Thermal correlation of the spin-½ transverse-field Ising model on the chain with second neighbours at T = 4

The infinite chain with second neighbours has a site at each integer. Sites that differ by 1 share a bond of type 1, and those that differ by 2 share a bond of type 2. Each site has Pauli matrices X, Y, Z, and H is the sum of −XᵢXⱼ over bonds of type 1, (1/2) XᵢXⱼ over bonds of type 2 and −2 Zᵢ over sites. Bound ⟨X₁X₂⟩, where spin 1 is on the site at 0 and spin 2 is on the site at 1, in any equilibrium state at temperature T = 4 that has all of H's symmetries.

Bounds are rounded outwards (lower ones down, upper ones up), unless marked "about". Gaps come from the printed numbers.

In equilibrium no local operator a can lower the free energy, which gives the energy–entropy balance ⟨a†[H,a]⟩/T ≥ ⟨a†a⟩ ln(⟨a†a⟩/⟨aa†⟩). The right side is convex, and so at least its tangent (1 + t)⟨a†a⟩ − c⟨aa†⟩ whenever c ≥ eᵗ.

Let spins 3, 4, 5 and 6 be those at positions −1, 2, −2 and 3. Then [H, X₁] = −4iY₁ and [H, Z₁] = 2iY₁X₂ + 2iY₁X₃ − iY₁X₄ − iY₁X₅, and so on. Symmetry, with complex conjugation, reduces the averages needed below to m₁ = ⟨X₁X₂⟩, m₂ = ⟨Y₁Y₂⟩, m₃ = ⟨X₂X₃⟩, m₄ = ⟨Z₁X₂X₃⟩, m₅ = ⟨Z₁X₂X₅⟩, m₆ = ⟨X₁X₂Z₃⟩, m₇ = ⟨Z₁⟩, m₈ = ⟨Z₁Z₂⟩ and m₉ = ⟨X₂X₅⟩. Each inequality is scaled to whole numbers.

For a lower bound:
a = Z₂ − X₁X₂ − Y₁Y₂ + Z₁ has ⟨a†a⟩ = 4, ⟨aa†⟩ = 4 and ⟨a†[H,a]⟩ = 12m₁ − 4m₂ − 8m₃ + 8m₄ − 4m₅ − 4m₆, and with t = 0, c = 1 gives 3m₁ − m₂ − 2m₃ + 2m₄ − m₅ − m₆ ≥ 0.
a = Z₂ − X₁X₂ − iX₁Y₂ + Z₁ has ⟨a†a⟩ = 4 − 2m₁ + 2m₂ − 2m₇ + 2m₈, ⟨aa†⟩ = 4 + 2m₁ − 2m₂ + 2m₇ + 2m₈ and ⟨a†[H,a]⟩ = −12 + 22m₁ − 12m₂ − 10m₃ + 4m₄ − 2m₅ − 2m₆ + 20m₇ − 12m₈ + 2m₉, and with t = −1/8, c = 23/26 gives −154 + 469m₁ − 339m₂ − 130m₃ + 52m₄ − 26m₅ − 26m₆ + 443m₇ − 155m₈ + 26m₉ ≥ 0.
a = Z₂ − iX₁Y₂ + iY₁X₂ − Z₁ has ⟨a†a⟩ = 4 − 4m₁ − 4m₂ − 4m₈, ⟨aa†⟩ = 4 + 4m₁ + 4m₂ − 4m₈ and ⟨a†[H,a]⟩ = −8 + 20m₁ + 8m₂ − 16m₃ + 8m₈ + 4m₉, and with t = 1/4, c = 9/7 gives −13 + 106m₁ + 85m₂ − 28m₃ + 13m₈ + 7m₉ ≥ 0.
The positive operator (1 + X₂X₃)(1 + X₁X₃) gives 1 + 2m₁ + m₃ ≥ 0.
Stationarity, ⟨[H, X₁Y₂]⟩ = 0, gives 4m₁ − 4m₂ − 2m₄ + m₅ + m₆ − 2m₇ = 0.
Added with weights 170, 1, 15, 859, 192, these make 510 + 5055m₁ − 2m₂ − 31m₃ + 8m₄ − 4m₅ − 4m₆ + 59m₇ + 40m₈ + 131m₉ ≥ 0. As no m exceeds 1 in size, m₁ ≥ −263/1685, about −0.156.

For an upper bound:
a = Z₂ + X₁X₂ + Z₁ has ⟨a†a⟩ = 3 + 2m₈, ⟨aa†⟩ = 3 + 2m₈ and ⟨a†[H,a]⟩ = 4m₂ − 4m₃ − 4m₄ + 2m₅ + 2m₆ + 4m₇, and with t = 0, c = 1 gives 2m₂ − 2m₃ − 2m₄ + m₅ + m₆ + 2m₇ ≥ 0.
a = Z₂ + iX₁Y₂ − iY₁X₂ − Z₁ has ⟨a†a⟩ = 4 + 4m₁ + 4m₂ − 4m₈, ⟨aa†⟩ = 4 − 4m₁ − 4m₂ − 4m₈ and ⟨a†[H,a]⟩ = 8 + 12m₁ + 8m₂ − 8m₈ − 4m₉, and with t = 1, c = 11/4 gives 5 − 16m₁ − 17m₂ − 5m₈ − m₉ ≥ 0.
a = X₂ − iY₂ − iY₁ − Z₁X₂ has ⟨a†a⟩ = 4 + 2m₁ + 2m₂ − 2m₈, ⟨aa†⟩ = 4 − 2m₁ + 2m₂ − 4m₇ + 2m₈ and ⟨a†[H,a]⟩ = 12 + 14m₁ + 8m₂ − 2m₃ − 2m₄ + m₅ + m₆ + 6m₇ − 12m₈ − 2m₉, and with t = 1, c = 11/4 gives 24 − 24m₁ + 14m₂ − 2m₃ − 2m₄ + m₅ + m₆ − 38m₇ + 26m₈ − 2m₉ ≥ 0.
The positive operator (1 + X₂X₃)(1 − X₁X₃) gives 1 − 2m₁ + m₃ ≥ 0.
Stationarity, ⟨[H, X₁Y₂]⟩ = 0, gives −4m₁ + 4m₂ + 2m₄ − m₅ − m₆ + 2m₇ = 0.
Added with weights 11, 5, 1, 24, 12, these make 73 − 200m₁ − m₂ + 8m₇ + m₈ − 7m₉ ≥ 0. As no m exceeds 1 in size, m₁ ≤ 9/20, about 0.450.

Imposing this for every a on k connected sites, at 12 equally spaced t up to ±1.375, with stationarity and positive density matrices on k + 1 sites, is a semidefinite program. Gaps are relative to a 14-site cluster's uncertified 0.17.
k | shapes of k sites | unknown averages | m₁ ≥ | m₁ ≤ | gap | time
1 | 1 | 7 | −0.450 | 0.975 | 838% | 0.08 s
2 | 2 | 30 | 0.070 | 0.319 | 146% | 0.3 s
3 | 3 | 166 | 0.137 | 0.208 | 42% | 4 s

At k = 3, the range is [−0.794, 0.666] without the balance inequalities, [0.134, 0.286] with only the negative t, [0.114, 0.213] with only the positive t, and [0.132, 0.216] with four t up to ±1.125. Leaving out stationarity gives [0.112, 0.235]. At other temperatures, with the t spaced to suit, it is [0.054, 0.063] at T = 16, [0.092, 0.121] at T = 8, [0.151, 0.258] at T = 2 and [0.148, 0.227] at T = 1.